Density-matrix bounds for chloramine (H₂NCl) along its umbrella motion at N, (6e, 6o)

The model geometry is Cs, with these bond lengths in Å: N–Cl 1.75; each N–H 1.02. Angles: H1–N–H2 105°, H1–N–Cl 104°. The three bonds of N make equal angles θ with a plane through it, and are tilted rigidly, at fixed azimuths, to θ = 0°, 10°, 15°, 20°, 25°, 30° and 40°. At each point H is the Coulomb Hamiltonian of 6 electrons in the 6 natural orbitals of a ¹A′ CASSCF/cc-pVDZ solution, with 10 inner orbitals (8 a′, 2 a″) kept full. This finite model is defined by its integrals in double precision, and its lower bounds say nothing about the continuum.

Orbitals at 25° (Cs labels; main atomic weights):
1 (a′): σ(N–H); N 2p 55%, H 1s 33%
2 (a″): σ(N–H); N 2p 60%, H 1s 38%
3 (a′): σ(N–Cl); Cl 3p 52%, N 2p 45%
4 (a′): σ*(N–Cl); Cl 3p 42%, N 2p 41%
5 (a′): σ*(N–H); H 1s 52%, N 2p 20%, non-valence 12%
6 (a″): σ*(N–H); H 1s 58%, N 2p 33%

E(θ) is H's lowest singlet eigenvalue, in millihartree (mEh) from −515.071 hartree. The correlation energy will mean its depth below the restricted Hartree–Fock solution of H that is reached from Φ, the closed-shell determinant of these orbitals with most weight in that state. How do the lower bounds hold up along this path, and do MP2 or coupled cluster fall below them?

Energy bounds are rounded outwards (lower ones down, upper ones up), and MP2, CCSD and CCSD(T) energies towards E. The bounds' gaps, and the percentages that follow, come from the printed numbers.

⟨H⟩ is linear in the one- and two-electron density matrices (the moments), so its minimum under conditions that every state obeys is a lower bound, here certified in interval arithmetic. The minimizing moments are called the optimum. With annihilators a, occupations n = a†a and their total N, ⟨B†B⟩ ≥ 0 for any linear combination B of monomials aa (D), a†a† (Q) or a†a (G). For aaa (T1) or a†aa (T2), the three-electron terms cancel in ⟨B†B + BB†⟩ ≥ 0. The moments are spin-invariant, and obey the sum rules ⟨X(N − 6)⟩ = ⟨XS_z⟩ = 0 for X = 1 or a†a.

Full CI gives the trial state Ψ (¹A′), which is numerically exact, so the gaps below are the lower bounds' own slack.
θ | natural occupations | weight of Φ | correlation energy | E ≤
0° | 1.98 1.98 1.96 0.04 0.02 0.02 | 0.96 | 74.3 | −53.167
10° | 1.98 1.98 1.96 0.04 0.02 0.02 | 0.96 | 78.3 | −64.512
15° | 1.98 1.98 1.96 0.04 0.02 0.02 | 0.96 | 79.5 | −72.549
20° | 1.98 1.98 1.96 0.04 0.02 0.02 | 0.96 | 80.4 | −78.881
25° | 1.98 1.98 1.96 0.04 0.02 0.02 | 0.96 | 81.2 | −81.181
30° | 1.98 1.98 1.96 0.04 0.02 0.02 | 0.96 | 82.2 | −77.342
40° | 1.98 1.97 1.96 0.04 0.03 0.02 | 0.95 | 85.4 | −43.420

Lower bounds, with each gap as a share of the correlation energy:
θ | DQ | DQG | DQG+T1 | DQG+T1+T2
0° | −361 (414%) | −57.12 (5.3%) | −54.409 (1.7%) | −53.337 (0.23%)
10° | −357 (374%) | −69.32 (6.1%) | −65.754 (1.6%) | −64.701 (0.24%)
15° | −366 (369%) | −77.15 (5.8%) | −73.784 (1.6%) | −72.740 (0.24%)
20° | −374 (367%) | −83.25 (5.4%) | −80.110 (1.5%) | −79.075 (0.24%)
25° | −381 (369%) | −85.36 (5.1%) | −82.411 (1.5%) | −81.380 (0.25%)
30° | −385 (374%) | −81.42 (5.0%) | −78.589 (1.5%) | −77.550 (0.25%)
40° | −382 (396%) | −47.51 (4.8%) | −44.771 (1.6%) | −43.663 (0.28%)
mean seconds | 0.08 | 0.2 | 0.3 | 1.2

Next is the DQG optimum, uncertified. An eigenvalue is the least value of a condition's mean square over B with coefficients of norm 1 (– if above −10⁻⁵).
θ | DQG gap | largest difference from Ψ's occupations | T1 eigenvalue | T2 eigenvalue | gap closed by T1
0° | 3.953 | 0.0029 | −0.0042 | −0.0066 | 69%
10° | 4.808 | 0.0031 | −0.0041 | −0.0062 | 74%
15° | 4.601 | 0.0030 | −0.0038 | −0.0057 | 73%
20° | 4.369 | 0.0028 | −0.0037 | −0.0052 | 72%
25° | 4.179 | 0.0028 | −0.0037 | −0.0050 | 71%
30° | 4.078 | 0.0029 | −0.0036 | −0.0050 | 69%
40° | 4.09 | 0.0034 | −0.0039 | −0.0055 | 67%

At 10°, where the DQG gap is largest in mEh, Ψ has the leading weights |222000⟩ 0.960, |220200⟩ 0.015, |112011⟩ 0.0064 (digits are occupations of that point's natural orbitals, in order). The DQG optimum violates T2, for example on orbitals 1 [σ(N–H)], 3 [σ(N–Cl)], 4 [σ*(N–Cl)] and 5 [σ*(N–H)]. Take B₁ = a†₃↓a₃↑a₁↑ and B₂ = a†₅↓a₄↑a₃↑ (braces are anticommutators).
rounded mean of | Ψ | DQG
{B₁†, B₁} = n₁↑n₃↑(1−n₃↓) + (1−n₁↑)(1−n₃↑)n₃↓ = n₃↓ + n₁↑n₃↑ − n₁↑n₃↓ − n₃↑n₃↓ | 0.0027 | 0.0015
{B₂†, B₂} = n₃↑n₄↑(1−n₅↓) + (1−n₃↑)(1−n₄↑)n₅↓ | 0.0010 | 0.0000
{B₁†, B₂} = −[n₃↑ + (1−n₃↑)]a†₁↑a†₅↓a₄↑a₃↓ = −a†₁↑a†₅↓a₄↑a₃↓ | −0.0006 | −0.0018
In the last column B₂ has a mean square of about zero, which by Cauchy–Schwarz leaves no room for such a cross term. For B = B₁ + B₂, ⟨B†B + BB†⟩ = 0.0015 + 0.0000 − 2×0.0018 = −0.0021, against 0.0025 in Ψ. Alone, this 2×2 block gives E ≥ −69.25, closing 1.5% of the gap.

That optimum also violates T1, for example on orbitals 1 [σ(N–H)], 3 [σ(N–Cl)], 4 [σ*(N–Cl)] and 5 [σ*(N–H)]. Take B₁ = a₄↓a₃↑a₁↑ and B₂ = a₅↑a₁↓a₁↑.
rounded mean of | Ψ | DQG
{B₁†, B₁} = n₁↑n₃↑n₄↓ + (1−n₁↑)(1−n₃↑)(1−n₄↓) = 1 − n₁↑ − n₃↑ − n₄↓ + n₁↑n₃↑ + n₁↑n₄↓ + n₃↑n₄↓ | 0.0028 | 0.0008
{B₂†, B₂} = n₁↑n₁↓n₅↑ + (1−n₁↑)(1−n₁↓)(1−n₅↑) | 0.0019 | 0.0004
{B₁†, B₂} = [n₁↑ + (1−n₁↑)]a†₃↑a†₄↓a₅↑a₁↓ = a†₃↑a†₄↓a₅↑a₁↓ | 0.0006 | 0.0018
In the last column the cross term's size exceeds the Cauchy–Schwarz limit √(0.0008×0.0004) = 0.0006. For B = B₁ − B₂, ⟨B†B + BB†⟩ = 0.0008 + 0.0004 − 2×0.0018 = −0.0024, against 0.0035 in Ψ. Alone, this 2×2 block gives E ≥ −69.26, closing 1.2% of the gap.

At 25°, Ψ has the leading weights |222000⟩ 0.958, |220200⟩ 0.016, |112011⟩ 0.0074. The DQG optimum violates T2, for example on orbitals 1, 2 [σ(N–H)] and 6 [σ*(N–H)]. Take B₁ = a†₂↓a₆↑a₁↑ and B₂ = a†₁↓a₆↑a₂↑.
rounded mean of | Ψ | DQG
{B₁†, B₁} = n₁↑(1−n₂↓)n₆↑ + (1−n₁↑)n₂↓(1−n₆↑) = n₂↓ − n₁↑n₂↓ + n₁↑n₆↑ − n₂↓n₆↑ | 0.0114 | 0.0126
{B₂†, B₂} = (1−n₁↓)n₂↑n₆↑ + n₁↓(1−n₂↑)(1−n₆↑) | 0.0016 | −0.0001
{B₁†, B₂} = −[n₆↑ + (1−n₆↑)]a†₁↑a†₁↓a₂↓a₂↑ = −a†₁↑a†₁↓a₂↓a₂↑ | −0.0036 | −0.0044
The last column's −0.0001 for B₂ is already impossible, and the cross term makes it worse. For B = B₁ + 2B₂, ⟨B†B + BB†⟩ = 0.0126 − 4×0.0001 − 4×0.0044 = −0.0054, against 0.0034 in Ψ. Alone, this 2×2 block gives E ≥ −85.29, closing 1.7% of the gap.

That optimum also violates T1, for example on orbitals 2 [σ(N–H)] and 5, 6 [σ*(N–H)]. Take B₁ = a₅↓a₅↑a₂↑ and B₂ = a₆↓a₆↑a₂↑.
rounded mean of | Ψ | DQG
{B₁†, B₁} = n₂↑n₅↑n₅↓ + (1−n₂↑)(1−n₅↑)(1−n₅↓) = 1 − n₂↑ − n₅↑ − n₅↓ + n₂↑n₅↑ + n₂↑n₅↓ + n₅↑n₅↓ | 0.0112 | 0.0119
{B₂†, B₂} = n₂↑n₆↑n₆↓ + (1−n₂↑)(1−n₆↑)(1−n₆↓) | 0.0015 | −0.0001
{B₁†, B₂} = [n₂↑ + (1−n₂↑)]a†₅↑a†₅↓a₆↓a₆↑ = a†₅↑a†₅↓a₆↓a₆↑ | 0.0035 | 0.0040
The last column's −0.0001 for B₂ is already impossible, and the cross term makes it worse. For B = B₁ − 2B₂, ⟨B†B + BB†⟩ = 0.0119 − 4×0.0001 − 4×0.0040 = −0.0045, against 0.0032 in Ψ. Alone, this 2×2 block gives E ≥ −85.31, closing 1.2% of the gap.

At 40°, Ψ has the leading weights |222000⟩ 0.955, |220200⟩ 0.016, |112011⟩ 0.0079. The DQG optimum violates T1, for example on orbitals 2 [σ(N–H)] and 5, 6 [σ*(N–H)]. Take B₁ = a₆↓a₆↑a₂↑ and B₂ = a₅↓a₅↑a₂↑.
rounded mean of | Ψ | DQG
{B₁†, B₁} = n₂↑n₆↑n₆↓ + (1−n₂↑)(1−n₆↑)(1−n₆↓) = 1 − n₂↑ − n₆↑ − n₆↓ + n₂↑n₆↑ + n₂↑n₆↓ + n₆↑n₆↓ | 0.0125 | 0.0136
{B₂†, B₂} = n₂↑n₅↑n₅↓ + (1−n₂↑)(1−n₅↑)(1−n₅↓) | 0.0014 | −0.0002
{B₁†, B₂} = [n₂↑ + (1−n₂↑)]a†₆↑a†₆↓a₅↓a₅↑ = a†₆↑a†₆↓a₅↓a₅↑ | 0.0035 | 0.0042
The last column's −0.0002 for B₂ is already impossible, and the cross term makes it worse. For B = B₁ − 3B₂, ⟨B†B + BB†⟩ = 0.0136 − 9×0.0002 − 6×0.0042 = −0.0134, against 0.0041 in Ψ. Alone, this 2×2 block gives E ≥ −47.43, closing 2.0% of the gap.

MP2, CCSD (iterated from the CISD amplitudes) and CCSD(T) are floating-point values for the same H, on the restricted Hartree–Fock solution that Φ relaxes to.
θ | HOMO–LUMO gap (hartree) | MP2 | CCSD | CCSD(T)
0° | 0.91 | −42.1 | −52.68 | −52.93
10° | 0.96 | −50.2 | −64.00 | −64.29
15° | 0.96 | −57.8 | −72.03 | −72.32
20° | 0.95 | −63.9 | −78.35 | −78.66
25° | 0.94 | −66.2 | −80.63 | −80.95
30° | 0.93 | −62.5 | −76.76 | −77.10
40° | 0.89 | −29.6 | −42.73 | −43.12
All the values shown lie above the upper bounds, and so above E.

One point's lower bound and another's upper bound enclose E(0°) − E(25°), which the trial energies put at 28.014.
conditions | at least | at most | width over that
DQG | −57.12 − (−81.181) = 24.061 | −53.167 − (−85.36) = 32.193 | 29%
DQG+T1 | −54.409 − (−81.181) = 26.772 | −53.167 − (−82.411) = 29.244 | 8.8%
DQG+T1+T2 | −53.337 − (−81.181) = 27.844 | −53.167 − (−81.380) = 28.213 | 1.3%
DQG+T1 proves that 25° is the lowest of these points in this orbital space, whereas DQG cannot rule out 20° or 30°.